Ground state of 6 logarithmic charges on the half-line x > 0 beside 1 fixed charge

6 classical unit charges move on the half-line x > 0, with the pair energy −ln|x − x′|. Each also has the energy U(x) = (1/2)x − 5 ln|x|, from a uniform field and a charge 5 fixed at 0. Find the lowest energy E₀, and how close small clusters come to it from below.

Bounds are rounded outwards (lower ones down, upper ones up). Gaps come from the printed bounds.

With the order fixed, every term is convex, so the energy lies above its tangent plane and a stationary point is that sector's minimum. Following Stieltjes, let y = Π(x − x_i). The force on x_i from the other mobile charges is y″/(2y′), and must equal U′ = 1/2 − 5/x. So xy″ + (−x + 10)y′ vanishes at all 6 zeros of y, and is a multiple of y. The leading power fixes the factor as −6.

The operator acts as x ↦ −x + 10, x² ↦ −2x² + 22x, x³ ↦ −3x³ + 36x², x⁴ ↦ −4x⁴ + 52x³, x⁵ ↦ −5x⁵ + 70x⁴, x⁶ ↦ −6x⁶ + 90x⁵. Matching powers from the top, each coefficient is the one before times −90, −35, −52/3, −9, −22/5, −5/3, so y is proportional to the Laguerre polynomial x⁶ − 90x⁵ + 3150x⁴ − 54600x³ + 491400x² − 2162160x + 3603600, with zeros at 4.32, 7.389, 11.121, 15.748, 21.651, 29.771.

The energy needs only symmetric functions. The discriminant Π(x_i − x_j)² is 2²⁴·3¹⁶·5¹⁰·7⁴·11·13³, while |y(0)| = 2⁴·3²·5²·7·11·13 and Σx = 90. So
E₀ = 45 − 32 ln 2 − 18 ln 3 − 15 ln 5 − 7 ln 7 − 5.5 ln 11 − 6.5 ln 13,
which lies between −64.579266 and −64.579265.

Cluster bounds, for comparison. Averaging over all subsets of m charges, E is 30/(m(m − 1)) times the mean energy of a subset in the weaker field tU, with t = (m − 1)/5. The same equation gives a subset's minimum. The last column is the gap per pair, relative to the unit coupling.
m | t | polynomial | best positions | minimum | factor | lower bound | gap
2 | 1/5 | x² − 30x + 150 | 6.34, 23.66 | −4.86253 | 15 | −72.938 | 56%
3 | 2/5 | 2x³ − 90x² + 1125x − 3750 | 5.353, 13.289, 26.358 | −13.75914 | 5 | −68.796 | 28%
4 | 3/5 | 3x⁴ − 180x³ + 3600x² − 28000x + 70000 | 4.851, 10, 17.224, 27.925 | −26.69976 | 5/2 | −66.750 | 14%
5 | 4/5 | 32x⁵ − 2400x⁴ + 66000x³ − 825000x² + 4640625x − 9281250 | 4.538, 8.371, 13.302, 19.802, 28.988 | −43.64762 | 3/2 | −65.472 | 6.0%